Envelope bounds from Coulomb and oscillator tangents

(a) A particle in three dimensions has H = −∇² + V with V = 8 ln(r + 2) (ħ²/2m = 1). E(n, ℓ) is the level with n radial nodes and angular momentum ℓ. Enclose E(0, 0), E(0, 4) and E(1, 5).
(b) As in (a), with V = 8 ln(r + 4).

Bounds are rounded outwards (lower ones down, upper ones up). Percentage gaps come from the rounded numbers as printed.

(a) Here V′ = 8/(r + 2), and
  (r²V′)′ = 8r(r + 4)/(r + 2)² ≥ 0
  (V′/r)′ = −16(r + 1)/(r²(r + 2)²) ≤ 0
So V is convex in −1/r and concave in r². It lies above each tangent A − Z/r, with levels A − Z²/(2n + 2ℓ + 2)², and below each tangent B + ω²r², with levels B + ω(4n + 2ℓ + 3).

E(0, 0). The best Coulomb contact solves r³V′ = 2, near r = 0.898. At r = 5/6, Z = r²V′ = 100/51 and A = V + rV′ = 40/17 + 8 ln(17/6), so E ≥ 40/17 + 8 ln(17/6) − (50/51)² > 9.72. For the oscillator r³V′ = 9/2 near 1.22. At r = 4/3, ω² = V′/(2r) = 9/10 and B = V − rV′/2 = 8 ln(10/3) − 8/5, so E ≤ 8 ln(10/3) − 8/5 + 3√(9/10) < 10.88.

E(0, 4). The best Coulomb contact solves r³V′ = 50, near r = 3.19. At r = 13/4, Z = r²V′ = 338/21 and A = V + rV′ = 104/21 + 8 ln(21/4), so E ≥ 104/21 + 8 ln(21/4) − (169/105)² > 15.62. For the oscillator r³V′ = 121/2 near 3.46. At r = 7/2, ω² = V′/(2r) = 16/77 and B = V − rV′/2 = 8 ln(11/2) − 28/11, so E ≤ 8 ln(11/2) − 28/11 + 11√(16/77) < 16.11.

E(1, 5). The best Coulomb contact solves r³V′ = 98, near r = 4.25. At r = 4, Z = r²V′ = 64/3 and A = V + rV′ = 16/3 + 8 ln 6, so E ≥ 16/3 + 8 ln 6 − (32/21)² > 17.34. For the oscillator r³V′ = 289/2 near 5.03. At r = 5, ω² = V′/(2r) = 4/35 and B = V − rV′/2 = 8 ln 7 − 20/7, so E ≤ 8 ln 7 − 20/7 + 17√(4/35) < 18.46.

The bounds, and their gap as a share of the state's kinetic energy, are
level | lower | upper | numerical (uncertified) | kinetic energy (uncertified) | gap
E(0, 0) | 9.72 | 10.88 | 10.505 | 1.40 | 83%
E(0, 4) | 15.62 | 16.11 | 15.896 | 2.49 | 20%
E(1, 5) | 17.34 | 18.46 | 17.981 | 2.77 | 40%

(b) Here V′ = 8/(r + 4), and
  (r²V′)′ = 8r(r + 8)/(r + 4)² ≥ 0
  (V′/r)′ = −16(r + 2)/(r²(r + 4)²) ≤ 0
So V is convex in −1/r and concave in r².

E(0, 0). The best Coulomb contact solves r³V′ = 2, near r = 1.08. At r = 1, Z = r²V′ = 8/5 and A = V + rV′ = 8/5 + 8 ln 5, so E ≥ 8/5 + 8 ln 5 − (4/5)² = 24/25 + 8 ln 5 > 13.83. For the oscillator r³V′ = 9/2 near 1.45. At r = 3/2, ω² = V′/(2r) = 16/33 and B = V − rV′/2 = 8 ln(11/2) − 12/11, so E ≤ 8 ln(11/2) − 12/11 + 3√(16/33) < 14.64.

E(0, 4). The best Coulomb contact solves r³V′ = 50, near r = 3.63. At r = 7/2, Z = r²V′ = 196/15 and A = V + rV′ = 56/15 + 8 ln(15/2), so E ≥ 56/15 + 8 ln(15/2) − (98/75)² > 18.14. For the oscillator r³V′ = 121/2 near 3.91. At r = 4, ω² = V′/(2r) = 1/8 and B = V − rV′/2 = 8 ln 8 − 2, so E ≤ 8 ln 8 − 2 + 11√(1/8) < 18.53.

E(1, 5). The best Coulomb contact solves r³V′ = 98, near r = 4.75. At r = 5, Z = r²V′ = 200/9 and A = V + rV′ = 40/9 + 8 ln 9, so E ≥ 40/9 + 8 ln 9 − (100/63)² > 19.50. For the oscillator r³V′ = 289/2 near 5.57. At r = 6, ω² = V′/(2r) = 1/15 and B = V − rV′/2 = 8 ln 10 − 12/5, so E ≤ 8 ln 10 − 12/5 + 17√(1/15) < 20.42.

The bounds, and their gap as a share of the state's kinetic energy, are
level | lower | upper | numerical (uncertified) | kinetic energy (uncertified) | gap
E(0, 0) | 13.83 | 14.64 | 14.404 | 0.989 | 82%
E(0, 4) | 18.14 | 18.53 | 18.376 | 1.94 | 20%
E(1, 5) | 19.50 | 20.42 | 20.049 | 2.24 | 41%